Ground state of a quantum graph with one independent loop and three Dirichlet ends

The wires are AB, BD, CE, HO, HO of length 1; BG, CF, EH of length 2; BC, EG, GO of length 4. On each, the Hamiltonian is −d²/dx². At an end marked O, ψ = 0. At the vertices A to H, ψ is continuous and its outgoing slopes add up to zero. Bound the lowest level λ₁.

Bounds are rounded outwards (lower ones down, upper ones up), and the tabulated energies are rounded up. Gaps come from the printed bounds.

The total length is 23, and cutting AB, BD or CF would isolate a part from O, so rearrangement onto an interval with one free end gives λ₁ ≥ π²/2116 ≥ 0.00466.

The torsion function w solves −w″ = 1. Its vertex values, named after the vertices, obey Σ(own − neighbour's)/ℓ = Σℓ/2, summed over a vertex's wires, of lengths ℓ:

2A − 2B = 1
−4A + 11B − C − 4D − 2G = 16
−B + 7C − 4E − 2F = 14
−2B + 2D = 1
−4C + 7E − G − 2H = 14
−C + F = 2
−2B − E + 4G = 20
−E + 5H = 4

So (A, B, C, D, E, F, G, H) = (15333, 15134, 12994, 15333, 10668, 13790, 12224, 2452)/398.

wire | ℓ | w, with x from the first end | maximum | ∫w | ∫w²
AB | 1 | 15333/398 − x²/2 | 38.53 at A | 38.36 | 1471
BC | 4 | 7567/199 + 261x/398 − x²/2 | 38.24 at x = 261/398 | 146.68 | 5390
BD | 1 | 7567/199 + x − x²/2 | 38.53 at D | 38.36 | 1471
BG | 2 | 7567/199 − 1057x/398 − x²/2 | 38.03 at B | 69.41 | 2418
CE | 1 | 6497/199 − 2127x/398 − x²/2 | 32.65 at C | 29.81 | 891
CF | 2 | 6497/199 + 2x − x²/2 | 34.65 at F | 67.96 | 2310
EG | 4 | 5334/199 + 1185x/398 − x²/2 | 31.24 at x = 1185/398 | 120.37 | 3629
EH | 2 | 5334/199 − 1855x/199 − x²/2 | 26.80 at E | 33.63 | 637
GO | 4 | 6112/199 − 1130x/199 − x²/2 | 30.71 at G | 66.76 | 1430
HO | 1 | 1226/199 − 2253x/398 − x²/2 | 6.161 at H | 3.16 | 13
HO | 1 | 1226/199 − 2253x/398 − x²/2 | 6.161 at H | 3.16 | 13

For a positive function, the least value of −w″/w is a lower bound (Barta), so λ₁ ≥ 1/max w ≥ 0.02595. As a trial state, w gives λ₁ ≤ ∫w/∫w² ≈ 617.7/19673, at most 0.03140.

A bound on λ₂ comes from the trace of the Green function. Between vertices it is the inverse R of the conductance matrix, and 199R has the lower triangle

A: 829
B: 630 630
C: 334 334 498
D: 630 630 334 829
E: 260 260 340 260 360
F: 334 334 498 334 340 896
G: 380 380 252 380 220 252 444
H: 52 52 68 52 72 68 44 94

Setting ψ = 0 at all vertices lowers no level, and reduces Σ1/λₙ by T = Σℓ(Rᵤᵤ + Rᵤᵥ + Rᵥᵥ)/3 = (2089 + 5848 + 2089 + 2908 + 1198 + 3784 + 4096 + 1052 + 1776 + 94 + 94)/597 = 25028/597. It leaves the lowest levels π²/16 and π²/16. So 1/λ₁ ≤ T + 16/π², or λ₁ ≥ 0.02296, and 1/λ₂ ≤ T + 32/π² − 1/0.03140, or λ₂ ≥ 0.075.

With more digits, the energy of w is 617.663/19673.5 ≈ 0.031396, and its variance is 23/19673.5 − 0.031396² ≈ 0.0001834. Temple's bound is 0.031396 − 0.0001834/(0.075 − 0.031396), so λ₁ ≥ 0.02718, above Barta's 0.02595. Each further step solves −v″ = w and replaces w by v. The table gives its energy and variance, and Temple's bound both with λ₂ ≥ 0.075 and with λ₂ ≥ 0.186, which an exact count of levels proves.

step | upper | variance | lower, with 0.075 | with 0.186 | smaller gap/upper | time so far
1 | 0.031396 | 0.0001834 | 0.02718 | 0.03020 | 3.8% | <1 ms
2 | 0.03117003 | 5.1×10⁻⁷ | 0.0311583 | 0.0311667 | 0.011% | 2 ms
3 | 0.0311681293 | 6.1×10⁻⁹ | 0.031167990 | 0.031168089 | 0.00013% | 3 ms